Two qubits with antisymmetric exchange, and one mode with transverse coupling

With Pauli matrices X, Y, Z and an untruncated oscillator a, in units of a's quantum,
H = 0.25(X₁Z₂ − Z₁X₂) + a†a + 0.8X₂(a + a†).
Bound the ground energy E from below, by sums of squares and by constraints on the ground state's moments.

Bounds are rounded outwards (lower ones down, upper ones up). Gaps and percentages come from the printed numbers, unless stated otherwise.

H is real and commutes with Z₁X₂ and X₁Z₂(−1)^(a†a). A Ritz state with up to 10 quanta gives E ≤ −0.986339, which is S ≈ 0.486 below the uncoupled level at −0.500. Dropping the square A†A with A = 0.8X₂ + a leaves −0.64 + 0.25(X₁Z₂ − Z₁X₂), so E ≥ −1.1400, a gap of 0.32 S.

Any other squares A†A may be dropped too, if what remains acts on the qubits alone. Letting A combine a, a† and qubit operators of the same symmetry gives −1.0288, closing 72% of that gap. Further terms in A, the best pair first, with the runners-up in brackets:
X₁Z₂a and X₁Z₂a†: −0.9961, 94% closed (in their place, the pair with Y₁Y₂a would reach about −0.9961 and that with Z₁X₂a −1.0288).

Pruned and rounded, such a certificate is H = R + Σ Qᵢⱼvᵢ†vⱼ, with Q positive semidefinite and given by its lower triangle:
v = (X₂, iX₁Y₂, a, a†, X₁Z₂a, X₁Z₂a†),
Q = [0.355; −0.145, 0.355; 0.361, −0.039, 0.479; 0.039, −0.039, 0, 0.021; −0.039, 0.361, 0.02, 0, 0.479; −0.039, 0.039, 0, −0.02, 0, 0.021].
Expanding reproduces H's terms with oscillators, here up to adjoints:
X₂a: 0.361 + 0.039 + 0.361 + 0.039 = 0.8
a†a: 0.479 + 0.021 + 0.479 + 0.021 = 1
iX₁Y₂a: 0.039 − 0.039 + 0.039 − 0.039 = 0
X₁Z₂a†a: 2·0.02 − 2·0.02 = 0
What remains is R = −0.752 − 0.25Z₁X₂, whose lowest eigenvalue gives E ≥ −1.002. This short version closes 90% of the first gap.

Allowing every A that is linear in the oscillator is the same as minimizing ⟨H⟩ over moments of degree 2 with all ⟨A†A⟩ ≥ 0, and gives −0.9961. An eigenstate also has ⟨[H, O]⟩ = 0, which that optimum violates. Of the most violated cases, these four gain most, with shares from unrounded bounds:
[H, X₂a] = −0.8 − X₂a + 0.5iX₁Y₂a has the mean 0.035. Imposed alone, it closes 12% of what is left.
[H, Z₁a] = −0.8Z₁X₂ − Z₁a − 0.5iY₁Z₂a has the mean 0.035. Imposed alone, it closes 12% of what is left.
[H, iX₁Y₂a] = −0.8X₁Z₂ + 0.5X₂a − iX₁Y₂a − 1.6(X₁Z₂a² + X₁Z₂a†a) has the mean 0.035. Imposed alone, it closes under 1% of what is left.
[H, iY₁Z₂a] = 0.8Y₁Y₂ − 0.5Z₁a − iY₁Z₂a + 1.6(Y₁Y₂a² + Y₁Y₂a†a) has the mean −0.035. Imposed alone, it closes under 1% of what is left.
A ground state has ⟨O†[H, O]⟩ ≥ 0 as well, since O cannot lower its energy. One case limits the fourth moment:
O = a²: ⟨1.6X₂a†²a + 2a†²a²⟩ ≤ 0.

In the table O runs over the products whose commutator fits the degree, and ⟨Oᵢ†[H, Oⱼ]⟩ is a positive matrix.
constraints | moments | lower bound | gap/S | time
degree 2: squares | 15 | −0.9961 | 0.020 | 10 ms
and [H, O] | 15 | −0.9936 | 0.015 | 10 ms
and O†[H, O] | 15 | −0.9936 | 0.015 | 30 ms
degree 4: squares alone | 35 | −0.9961 | 0.020 | 40 ms
and O†[H, O] for O = a² | 35 | −0.98668 | 7.0e-4 | 20 ms
and [H, O] | 35 | −0.98658 | 5.0e-4 | 30 ms
and O†[H, O] | 35 | −0.986364* | 5.1e-5 | 80 ms
*Proved, but the solver was too inaccurate to tell whether these constraints give more.
Squares of degree 4 alone gain nothing, as their quartic terms cannot cancel. The solver's residuals are bounded with the ground state's ‖aᵏψ‖ ≤ 0.8ᵏ, which follows from taking those powers for O. Maximizing ⟨H⟩ under the last row's constraints gives E ≤ −0.986327 with no trial state.

With ⟨H⟩ held below the Ritz bound, the sixth row encloses these moments of the equal mixture of ground states:
moment | first row's optimum (uncertified) | proved
⟨X₁Z₂⟩ | −0.501 | [−0.488, −0.485]
⟨Z₁X₂⟩ | 1.000 | [0.9990, 1.0000]
⟨X₂a⟩ | −0.701 | [−0.6769, −0.6763]
⟨a²⟩ | 0.561 | [0.5411, 0.5415]
⟨a†a⟩ | 0.501 | [0.4674, 0.4681]